Bose–Hubbard model on the body-centred cubic lattice at filling 2/3

Each site of the infinite body-centred cubic lattice holds any number of bosons, n = b†b. A site has 8 neighbours.
H = −Σ_⟨ij⟩ K_ij + Σ u_i, with K_ij = b_i†b_j + h.c. and u = 10n(n − 1).
Bound e, the lowest energy per site at mean density ⟨n⟩ = 2/3.

Bounds and percentage ranges are rounded outwards (lower ends down, upper ends up). Gaps and other percentages come from the printed numbers.

Anderson's bound writes H as a sum of overlapping cluster Hamiltonians h, each at least its lowest level. A chemical potential handles the density: replacing u by v = u + 0.87n shifts e by 0.58. Each h conserves N = Σ n, so small N can be diagonalized (levels at or near the minimum are rounded down, to certified floors). For the tail of large N, h is bounded by a sum of one-site floors, since ±K_ij ≤ n_i + n_j.
A bond has h = −K₁₂ + (1/8)(v₁ + v₂). On |1, 1⟩, |2, 0⟩ (symmetrized) it is [0.2175, −2; −2, 2.7175]. For N = 0…2 the lowest levels are 0, −0.8913, −0.891. For whole n the floor is 1.25n² − 2.14125n ≥ 2n − 3.2825 on each end, so h ≥ 2N − 6.565, which is at least −0.565 from N = 3 on. So e ≥ −0.58 + 4 × (−0.8913) ≥ −4.146.

For the star of bonds around a site, let h be 0.54u + 0.4n at the centre, plus the mean of 0.46u + 0.97n − 4K over its 8 neighbours. For N = 0…9 the lowest levels are 0, −1.16, −1.722, −2.085, −2.313, −2.425, −2.4288, −2.319, −2.082, −1.696, and none is below −1.137 from there to N = 14. For whole n the floor is 5.4n² − 9n ≥ 0.79n − 4.39 on the centre and 0.575n² − 0.95375n ≥ 0.79n − 1.1875 on each of 8 tips, so h ≥ 0.79N − 13.89, which is at least −2.04 from N = 15 on. The stars add up to H with u replaced by u + 1.37n, so e ≥ −137/150 − 2.4288 ≥ −3.343.

Trial states bound e from above. The best Gutzwiller product of one-site states that was found has probabilities P(0), P(1), … ≈ 0.389, 0.556, 0.054, 0.001, <0.001, … with |⟨b⟩| = 0.72. From its unrounded amplitudes, on-site energy 1.1441 and hopping −4.1856 give e ≤ −3.041. Products of clusters of 2 sites, holding 1/8 of the bonds, give −3.050. Those of 4 sites, holding 1/4 of the bonds, give −3.059.

In the table, a cluster's bonds first have equal weights within a class, each with its share of its ends. Then each u, n and bond gets its own weight. The chemical potential is optimized for every entry. Sectors up to the listed N are certified one by one, on symmetric states, which hold the lowest level by Perron–Frobenius. Gaps from the reweighted bounds to −3.059 are relative to T = 4.19, the size of the hopping energy in the cluster product.
clusters | sites | N ≤ | states in the largest sector | e ≥ (equal) | e ≥ (reweighted) | gap | seconds
bonds | 2 | 24 | 13 | −4.145 | −4.145 | 26% | 0.1
4-rings | 4, 4 | 7 | 20 | −3.687 | −3.687 | 15% | 0.1
stars | 9 | 16 | 795 | −3.345 | −3.343 | 6.8% | 0.9

For the stars, leaving the weights of n or of u unoptimized gives −3.343 or −3.345. With all weights free, also making equivalent sites agree on every P(n) up to n = 4 adds nothing visible. At the reweighted optimum (−3.343) the 9-site cluster has N = 6, and P(n) ≈ 0.382, 0.569, 0.048, 0.001, <0.001, … on a site of degree 8, against 0.389, 0.557, 0.053, 0.001, <0.001, … in the cluster product. Thus −3.343 ≤ e ≤ −3.059, and the Gutzwiller bound is too high by 0.42% to 7.3% of T.

With the hopping scaled by s, using reweighted stars:
s | e ≥ | Gutzwiller e ≤ | its largest |⟨b⟩|
1/4 | −0.601 | −0.512 | 0.54
1/2 | −1.375 | −1.190 | 0.62
3/4 | −2.301 | −2.046 | 0.68
5/4 | −4.462 | −4.126 | 0.75
3/2 | −5.633 | −5.269 | 0.76
2 | −8.067 | −7.660 | 0.78
As e is concave in s, the true hopping energy at s = 1 is at least (−8.067 + 3.059)/1 = −5.008 and at most (−3.059 + 1.375)/0.5 = −3.368.